Lower bounds from smaller clusters, for charges (−3, +3, +4, −3) of masses (10, 3, 1, 1) in a plane

Four point charges move in a continuous plane, with H = Σ pᵢ²/2mᵢ + Σᵢ<ⱼ qᵢqⱼ/rᵢⱼ and ħ = 1. Particles 1 to 4 have charges −3, +3, +4, −3 and masses 10, 3, 1, 1. E is the bottom of the spectrum, at zero total momentum. Labels such as 12 name groups of particles. Bound E by splitting H.

Bounds are rounded outwards (lower ones down, upper ones up). Gaps, and percentages of them, come from the printed numbers.

If H is split into pieces, E is at least the sum of their ground energies. An attraction −g/r with kinetic energy νk²/2, where the momentum k is conjugate to the separation, has the ground energy −2g²/ν. An isolated pair has ν = 1/mᵢ + 1/mⱼ:
attracting pairs | g | ν | energy alone
12 | 9 | 13/30 | −373.8
13 | 12 | 1.1 | −261.8
24 | 9 | 4/3 | −121.5
34 | 12 | 2 | −144

Drop the repulsions (14, 23) and divide each particle's kinetic energy equally among its attractions. Rounded down, the pairs get ν₁₂ = 0.2166; ν₁₃ = 0.55; ν₂₄ = 2/3; ν₃₄ = 1, so E ≥ −2[81/0.2166 + 144/0.55 + 81/(2/3) + 144/1] ≥ −1802.6. Better, particle 1 gives all to 12; 2 gives all to 12; 3 gives 0.73 to 13 and 0.27 to 34; 4 gives 0.55 to 24 and 0.45 to 34. Then ν₁₂ = 13/30; ν₁₃ = 0.73; ν₂₄ = 0.55; ν₃₄ = 0.72, and E ≥ −2[81/(13/30) + 144/0.73 + 81/0.55 + 144/0.72] ≥ −1463.0.

At zero total momentum p₁ can be eliminated, and any combination Σcₙpₙ with cⱼ − cᵢ = 1 (and c₁ = 0) is conjugate to the separation of i and j. A semidefinite program picks
k₁₂ = p₂ + 0.189p₃ + 0.391p₄, ν₁₂ = 0.405
k₁₃ = 0.072p₂ + p₃ + 0.287p₄, ν₁₃ = 0.877
k₂₄ = −0.163p₂ + 0.151p₃ + 0.837p₄, ν₂₄ = 0.784
k₃₄ = 0.043p₂ − 0.404p₃ + 0.596p₄, ν₃₄ = 1.166
To three decimals, Σνk² is 0.433p₂² + 1.1p₃² + 1.098p₄² + 0.2p₂·p₃ + 0.199p₂·p₄ + 0.2p₃·p₄, and twice the kinetic energy is 0.433p₂² + 1.1p₃² + 1.1p₄² + 0.2p₂·p₃ + 0.2p₂·p₄ + 0.2p₃·p₄. Unrounded, the latter minus the former is positive semidefinite. So E ≥ −2[81/0.405 + 144/0.877 + 81/0.784 + 144/1.166] ≥ −1182.1.

A triple can also keep part of a repulsion. Each takes a positive part of the kinetic form, which fixes its three ν (rounded here, with their shares of the isolated values; the rest of each is spent in triples that lack that pair). Its energy is at least inf (hφ)/φ for its Hamiltonian h and any φ > 0 (Barta). Here log φ is a polynomial of 255 terms in compactified distances, and Bernstein expansions verify the infimum. With optimized shares:
123: potential −5.94/r₁₂ − 9.48/r₁₃ + 9.24/r₂₃, with ν₁₂ = 0.2760 (64%), ν₁₃ = 0.6774 (62%), ν₂₃ = 0.5974 (45%). Its pair 13 alone would have −265.3, and the triple is above −269.06.
124: potential −3.06/r₁₂ − 6.3/r₂₄ + 5.67/r₁₄, with ν₁₂ = 0.1546 (36%), ν₂₄ = 0.5883 (44%), ν₁₄ = 0.2151 (20%). Its pair 24 alone would have −134.9, and the triple is above −136.99.
134: potential −2.52/r₁₃ − 6.72/r₃₄ + 3.33/r₁₄, with ν₁₃ = 0.3269 (30%), ν₃₄ = 0.9479 (47%), ν₁₄ = 0.2001 (18%). Its pair 34 alone would have −95.28, and the triple is above −97.51.
234: potential −2.7/r₂₄ − 5.28/r₃₄ + 2.76/r₂₃, with ν₂₄ = 0.4477 (34%), ν₃₄ = 0.7822 (39%), ν₂₃ = 0.0794 (6.0%). Its pair 34 alone would have −71.28, and the triple is above −86.31, by a smaller φ of 71 terms.
So E ≥ −269.06 − 136.99 − 97.51 − 86.31 ≥ −589.9.

From above, 200 correlated Gaussians give E ≤ −523.1, in ball arithmetic. Relative to that energy:
pieces | E ≥ | gap | seconds
pairs, equal shares | −1802.6 | 245% | –
pairs, tuned shares | −1463.0 | 180% | –
pairs, mixed momenta | −1182.1 | 126% | 0.03
triples | −589.9 | 13% | 270
Thus −589.9 ≤ E ≤ −523.1, from the row for triples. Triples close 90% of the gap that pairs leave.

The rest is uncertified. The triples' own trial energies add up to −574.8, so up to about 23% of their gap comes from bounding them, and the rest from the splitting. With the repulsions dropped, the best triples would give about −1140. In the Gaussian state the repulsion is 104 (14) and 142 (23), or 37% of the pairs' gap of 659.0. Each triple's mean in that state exceeds its bound. The last column is the loss, relative to |E|, of the best splitting without that triple and its copies.
triple | mean | excess, over all copies | loss without it
123 | −250.60 | 18.46 | 27%
124 | −121.16 | 15.83 | 11%
134 | −84.68 | 12.83 | 8.3%
234 | −66.69 | 19.62 | 7.5%

The relaxations' optimal ⟨1/r⟩, beside the Gaussian state's:
pairs | coupling | pairs' optimum | triples' optimum | Gaussians
12 | −9 | 88.9 | 66 | 79.1
13 | −12 | 54.7 | 27 | 15.1
14 | +9 | dropped | 14 | 11.5
23 | +12 | dropped | 13 | 11.8
24 | −9 | 45.9 | 23 | 12.6
34 | −12 | 41.2 | 25 | 23.7